Free energy of the five-state Potts antiferromagnet on the kagome lattice

The infinite kagome lattice has sites A, B and C in each cell (x,y). The bonds are A–B, A–B(−1,0), A–C, A–C(0,−1), B–C, B–C(1,−1) and their translates, where a bare letter means cell 0. Each site has one of the colours a, b, c, d, e, and δᵢⱼ is 1 for equal colours and 0 otherwise. The Boltzmann weight has a factor (1/8)^δᵢⱼ for each bond. Z sums these weights on a box of N sites with free boundaries. Bound p = lim (ln Z)/N, which is −βf per site.

Bounds are rounded outwards (lower ones down, upper ones up). Gaps and percentages come from the printed numbers.

The best product state found is uniform. By Gibbs–Bogoliubov, p is at least any state's entropy plus its mean log weight, here ln 5 + (2/5) ln(1/8), so p ≥ 0.7776.

Order the sites by y, then x, then letter, and write the weight as a product of one factor W per site, which depends on that site and on a few earlier ones, its shield. Summing over the last site turns its W into a number R(shield), and so on backwards, so each site multiplies Z by between min R and max R. Moving a positive factor from some sites in one W to their translates in another leaves p unchanged, and can make R more even. Each site is numbered 0, and its shield 1, 2, … is the first k of its list.
A: B(−1,0), C(0,−1), C(1,−1), C(−1,0), C(2,−1), C(−2,0), C(3,−1)
B: A, C(1,−1), C(2,−1), C(−1,0), C(3,−1), C(−2,0), C(4,−1)
C: B, A, C(−1,0), C(2,−1), C(−2,0), C(1,−1), C(3,−1)
Shield states are listed up to permuting the colours.

With nothing moved, only the sites that interact with site 0 matter.
A: W = (1/8)^(δ₀₁ + δ₀₂), so R(aa) = 1/64 + 4 = 257/64, R(ab) = 2×1/8 + 3 = 13/4.
B: W = (1/8)^(δ₀₁ + δ₀₂), so R(aa) = 1/64 + 4 = 257/64, R(ab) = 2×1/8 + 3 = 13/4.
C: W = (1/8)^(δ₀₁ + δ₀₂), so R(aa) = 1/64 + 4 = 257/64, R(ab) = 2×1/8 + 3 = 13/4.
Hence 13/4 × 13/4 × 13/4 ≤ e^(3p) ≤ 257/64 × 257/64 × 257/64, and 1.178 ≤ p ≤ 1.391.

At k = 2, move factors from 1,2 of A to 0,2 of B and 1,2 of C to 0,1 of B.
A: W = (1/8)^(δ₀₁ + δ₀₂) · (13/16)^δ₁₂, so R(aa) = 0.0127 + 4×0.8125 ≈ 3.263, R(ab) = 2×0.125 + 3 = 3.250.
B: W = (1/8)^(δ₀₁ + δ₀₂) · (16/13)^(δ₀₁ + δ₀₂), so R(aa) = 4/169 + 4 = 680/169, R(ab) = 2×2/13 + 3 = 43/13.
C: W = (1/8)^(δ₀₁ + δ₀₂) · (13/16)^δ₁₂, so R(aa) = 0.0127 + 4×0.8125 ≈ 3.263, R(ab) = 2×0.125 + 3 = 3.250.
Hence, rounding outwards, 3.250 × 43/13 × 3.250 ≤ e^(3p) ≤ 3.263 × 680/169 × 3.263, and 1.184 ≤ p ≤ 1.253.

At k = 3, move factors from 1,2 of A to 0,2 of B; 1,3 of A to 0,3 of B; 2,3 of A to 3,0 of C; 1,2 of B to 0,3 of A and 1,2 of C to 0,1 of B.
A: W = (1/8)^(δ₀₁ + δ₀₂) · (49/61)^δ₁₂ · (28/27)^(δ₁₃ + δ₂₃) · (28/23)^δ₀₃, so R(aaa) = 0.016 + 4×0.864 = 3.472, R(aab) = 0.013 + 0.978 + 3×0.803 = 3.400, R(aba) = R(abb) = 0.158 + 0.130 + 3×1.037 = 3.399, R(abc) = 2×0.125 + 1.217 + 2 = 3.467.
B: W = (1/8)^(δ₀₁ + δ₀₂) · (61/49)^δ₀₂ · (27/28)^δ₀₃ · (23/28)^δ₁₂ · (26/21)^δ₀₁, so R(aaa) = 0.0191 + 4×0.8214 ≈ 3.305, R(aab) = 0.0198 + 0.7921 + 3×0.8214 ≈ 3.276, R(aba) = 0.149 + 0.156 + 3 = 3.305, R(abb) = 0.155 + 0.150 + 3 = 3.305, R(abc) = 0.155 + 0.156 + 0.964 + 2 = 3.275.
C: W = (1/8)^(δ₀₁ + δ₀₂) · (27/28)^δ₀₃ · (21/26)^δ₁₂, so R(aaa) = 0.0122 + 4×0.8077 = 3.243, R(aab) = 0.0126 + 0.7788 + 3×0.8077 ≈ 3.215, R(aba) = R(abb) = 0.121 + 0.125 + 3 = 3.246, R(abc) = 2×0.125 + 0.964 + 2 = 3.214.
Hence, rounding outwards, 3.398 × 3.274 × 3.214 ≤ e^(3p) ≤ 3.472 × 3.305 × 3.246, and 1.192 ≤ p ≤ 1.206.

Next, arbitrary moved factors are optimized for each side separately, the lower one by a local search. The upper bound is then the Markov entropy decomposition, which replaces the entropy per site by that of a site given its shield. Gaps are relative to Δ = p − 0.7777, the gain over uniformly random states, which is 0.421 at the midpoint of the best bounds.
k | shield states | p ≥ | p ≤ | gap/Δ | time
2 | 6 | 1.184 | 1.250 | 16% | 0.07 s
3 | 15 | 1.1964 | 1.2035 | 1.7% | 0.07 s
4 | 45 | 1.1974 | 1.2017 | 1.0% | 0.1 s
5 | 156 | 1.1981 | 1.1993 | 0.29% | 0.1 s
6 | 606 | 1.19875 | 1.19899 | 0.057% | 0.4 s
7 | 2,565 | 1.198807 | 1.198856 | 0.012% | 6 s

Adding C(1,−1) for A, C(2,−1) for B and C(−1,0) for C at k = 3 divides the gap by 9.3, while adding C(−1,0) for A, C(−1,0) for B and C(2,−1) for C at k = 4 removes 39% of it. The Bethe approximation, 1.2247, lies 6.1% of Δ above the best upper bound. At k = 5, the upper bound is 1.391 with nothing moved, no better with one-site factors, 1.2004 with pairs and 1.1993 with triples, as with all factors.

The local distribution that attains the k = 7 upper bound has, uncertified, ⟨δᵢⱼ⟩ = 0.037, against 0.200 in the product state. With the weight (1/8)^(δᵢⱼ) changed to w^(δᵢⱼ), w = 25/204 gives p ≤ 1.197400 and w = 51/400 gives p ≤ 1.200339. As p is convex in ln w, with slope 2⟨δᵢⱼ⟩, chords to p ≥ 1.198807 prove 0.0355 ≤ ⟨δᵢⱼ⟩ ≤ 0.0387, averaged over bonds. For the entropy s = p − 2⟨δᵢⱼ⟩ ln(1/8) that means 1.346 ≤ s ≤ 1.360, out of ln 5 = 1.609.